Relaxation rate of a birth–death process with self-repressed production

A count n = 0, 1, 2, … rises by one at rate b(n) = 40/(n + 2) (self-repressed production) and falls by one at rate d(n) = n + 0.1n(n − 1) + 0.05n(n − 1)(n − 2) (decay + pairwise competition + three-body loss). Bound the generator's gap Δ, with no cut-off on n.

Bounds are rounded outwards (lower ones down, upper ones up), and the constant B in Hardy's inequality is rounded up. Percentages come from the printed bounds.

For any observable f, the differences f(n+1) − f(n) decay under a tridiagonal matrix whose row n is −d(n), a(n) = b(n) + d(n+1), −b(n+1). Constants drop out, so its lowest level is Δ. A positive trial vector with successive ratios v(n) gives Chen's Barta-type bound Δ ≥ inf κ(n), κ = a(n) − d(n)/v(n−1) − b(n+1)v(n).
With v = 1, κ = (3n⁴ + 16n³ + 43n² + 106n + 920)/[20(n + 2)(n + 3)], and runs 23/3, 68/15, 3.7, 23/6, 4.55, 40/7, …. Its least value is at n = 2, so Δ ≥ 37/10.

From π(n+1)/π(n) = b(n)/d(n+1), the equilibrium π runs 0.00082, 0.0163, 0.0989, 0.2536, 0.3170, 0.2113, 0.0805, 0.0185, 0.0027, …, with median 4. Hardy's inequality gives Δ ≥ 1/(4B), where B is the largest product of a tail's probability and the resistance Σ1/(πb) between it and the median. From the unrounded π, the largest on each side are 0.370 × 0.493 for n ≤ 3 and 0.313 × 0.473 for n ≥ 5. So Δ ≥ 1/(4 × 0.183) ≥ 1.36.

To force κ ≥ x, take p(n) = b(n+1)v(n) from the pivots p(n) = a(n) − x − b(n)d(n)/p(n−1):
n | b | d | a | p at x = 4.4, rounded down | at 4.5, up
0 | 20 | 0 | 21 | 16.6 | 16.5
1 | 40/3 | 1 | 233/15 | 10.3 | 10.3
2 | 10 | 2.2 | 13.9 | 7.36 | 7.27
3 | 8 | 3.9 | 14.4 | 5.76 | 5.61
4 | 20/3 | 6.4 | 50/3 | 4.85 | 4.57
5 | 40/7 | 10 | 145/7 | 4.53 | 3.72
6 | 5 | 15 | 26.7 | 5.74 | 2.04
7 | 40/9 | 21.7 | 1568/45 | – | −16.9
As p(6) ≥ b(7), continue with v = 1. Then κ(7 + j) − 4.4 ≥ (3j⁴ + 100j³ + 1173j² + 5504j + 8540)/[20(j + 9)(j + 10)] ≥ 0, so Δ ≥ 4.4. The pivot −16.9 shows that a finite block has a level at or below 4.5, so Δ ≤ 4.5.

The same two tests, with x optimized:
pivots kept | tail v | Δ ≥ | Δ ≤ | width over the best upper bound | seconds
1 | 1 | 3.69 | 21.1 | 390% | 0.1
3 | 1 | 3.83 | 9.45 | 126% | 0.1
4 | 1 | 3.84 | 6.89 | 68% | 0.1
6 | 1 | 4.34 | 4.77 | 9.6% | 0.1
7 | 1 | 4.440 | 4.524 | 1.9% | 0.1
9 | 1 | 4.46155 | 4.46237 | 0.018% | 0.1
10 | 1 | 4.46171 | 4.46177 | 0.0013% | 0.1

So 4.46171 ≤ Δ ≤ 4.46177, a width of 0.0013% of the upper bound. Hardy reaches 30% of that bound, and v = 1 reaches 83%. The test function n has ⟨b⟩/Var n ≈ 7.07/1.56, about 1.02 times that bound (uncertified).